Cutting the diphenylmethyl radical into fragments: lower bounds in the Hubbard model

The molecule is C₁₃H₁₁, with the SMILES [CH](c1ccccc1)c1ccccc1. Its 13 carbons, numbered in that order, have one π orbital each, and the 14 bonds are 1–2–…–7, 8–9–10–11–12–13, 1–8, 2–7 and 8–13. The Hamiltonian is H = −t Σ hᵢⱼ + U Σ nᵢ↑nᵢ↓, where hᵢⱼ = Σσ (c†ᵢσ cⱼσ + h.c.) hops along a bond. Here t = 1 and U = 12, so energies are in units of t.

We bound E₀, the lowest energy of this finite lattice model with 13 π electrons, using interacting pieces of at most six atoms.

Bounds are rounded outwards (lower ones down, upper ones up). Gaps and percentages come from the printed numbers.

From above, the best determinant found gives −2.313 and a matrix-product state of bond dimension 200 gives E₀ ≤ −3.096, with a hopping energy of −6.05. For a lower bound, put xᵢ = nᵢ − 1 and qᵢ = xᵢ²/2. Since Σxᵢ = 0, the on-site terms equal 12Σqᵢ. If H is cut into pieces, E₀ is at least the sum of their lowest eigenvalues, each taken over all electron numbers N and spins S (Anderson's bound).

Start with the stars (an atom and its neighbours). Each term is shared equally among those of the 13 pieces that contain it. Like pieces share a row.

piece | how many | N, S | energy ≥
−(1/2)(h₁₂ + h₂₃ + h₂₇) + 4(q₁ + q₃ + q₇) + 3q₂ | 2 | 4, 1 | −0.5257
−(1/2)(h₁₂ + h₁₈) + 4q₁ + 3(q₂ + q₈) | 1 | 3, 1/2 | −0.3998
−(1/2)(h₂₃ + h₃₄) + 3q₂ + 4(q₃ + q₄) | 4 | 3, 1/2 | −0.3773
−(1/2)(h₃₄ + h₄₅) + 4(q₃ + q₄ + q₅) | 6 | 3, 1/2 | −0.3539

So E₀ ≥ −2×0.5257 − 0.3998 − 4×0.3773 − 6×0.3539 = −5.0838. The pieces' ground states disagree: ⟨h₂₃⟩ is 0.65 in {1, 2, 3, 7} but 0.79 in {2, 3, 4} (the symmetry-averaged trial state has 0.40), and ⟨q₂⟩ is 0.026 in {1, 2, 8} but 0.060 in {1, 2, 3, 7} (the trial state has 0.024). Moving a little of a term to the piece where it contributes the higher energy raises the sum.

The next table tunes the shares, then adds a free-electron piece that spans the whole graph (its minimum is −Σ|one-electron levels|), and then lets overlapping pieces trade terms Sᵢ·Sⱼ, xᵢxⱼ and longer hops that cancel in the sum. A linking piece is a bond that those rings miss, with its neighbours if that makes at most six.

pieces | how many | atoms in each | equal | tuned | free piece | trades | gap/hopping energy | seconds
bonds | 14 | 2 | −9.054 | −9.011 | −9.000 | −9.000 | 98% | 0.2
stars | 13 | 3–4 | −5.084 | −3.823 | −3.823 | −3.728 | 10% | 1.0
connected triples | 17 | 3 | −5.377 | −4.197 | −4.197 | −4.190 | 18% | 1.1
hexagons with linking pieces | 4 | 5–6 | −3.835 | −3.300 | −3.300 | −3.228 | 2.2% | 5.9
connected sets of four | 22 | 4 | −5.065 | −3.570 | −3.570 | −3.434 | 5.6% | 2.0
bonds with all their neighbours | 14 | 4–5 | −4.731 | −3.454 | −3.454 | −3.346 | 4.1% | 1.4

For the hexagons with linking pieces, the three steps remove 72%, 0% and 10% of the equal shares' gap.

Here is a whole certificate on the hexagons with linking pieces, with the shares from the column “trades” rounded. One piece is left with no terms. Copies are images under the symmetries of H. A piece's slack is its mean in the symmetry-averaged trial state less its bound.

piece | copies | N, S | energy ≥ | slack
−0.69h₁₂ − 0.31h₁₈ − 0.32(h₂₃ + h₂₇) + 6q₁ + 11.85q₂ + 0.32(q₃ + q₇) + 0.04q₈ + 0.76x₁x₂ − 0.76x₁x₈ + 2.12(x₂x₃ + x₂x₇) − 0.35x₃x₇ + 0.1S₁·S₂ − 0.1S₁·S₈ + 0.24(S₂·S₃ + S₂·S₇) + 0.17S₃·S₇ | 2 | 5, 1/2 | −0.513 | 0.048
−0.68(h₂₃ + h₂₇) − (h₃₄ + h₄₅ + h₅₆ + h₆₇) + 0.11q₂ + 11.68(q₃ + q₇) + 12(q₄ + q₅ + q₆) − 2.12(x₂x₃ + x₂x₇) + 0.35x₃x₇ − 0.24(S₂·S₃ + S₂·S₇) − 0.17S₃·S₇ | 2 | 5, 1/2 or 7, 1/2 | −1.103 | 0.020

So E₀ ≥ −2×0.513 − 2×1.103 = −3.232. The slacks of all copies add up to 0.136, which is this certificate's gap, and 71% of that lies in the piece on {1, 2, 3, 7, 8} and its image. The best entry in the table of all the cuts gives −3.228 ≤ E₀ ≤ −3.096.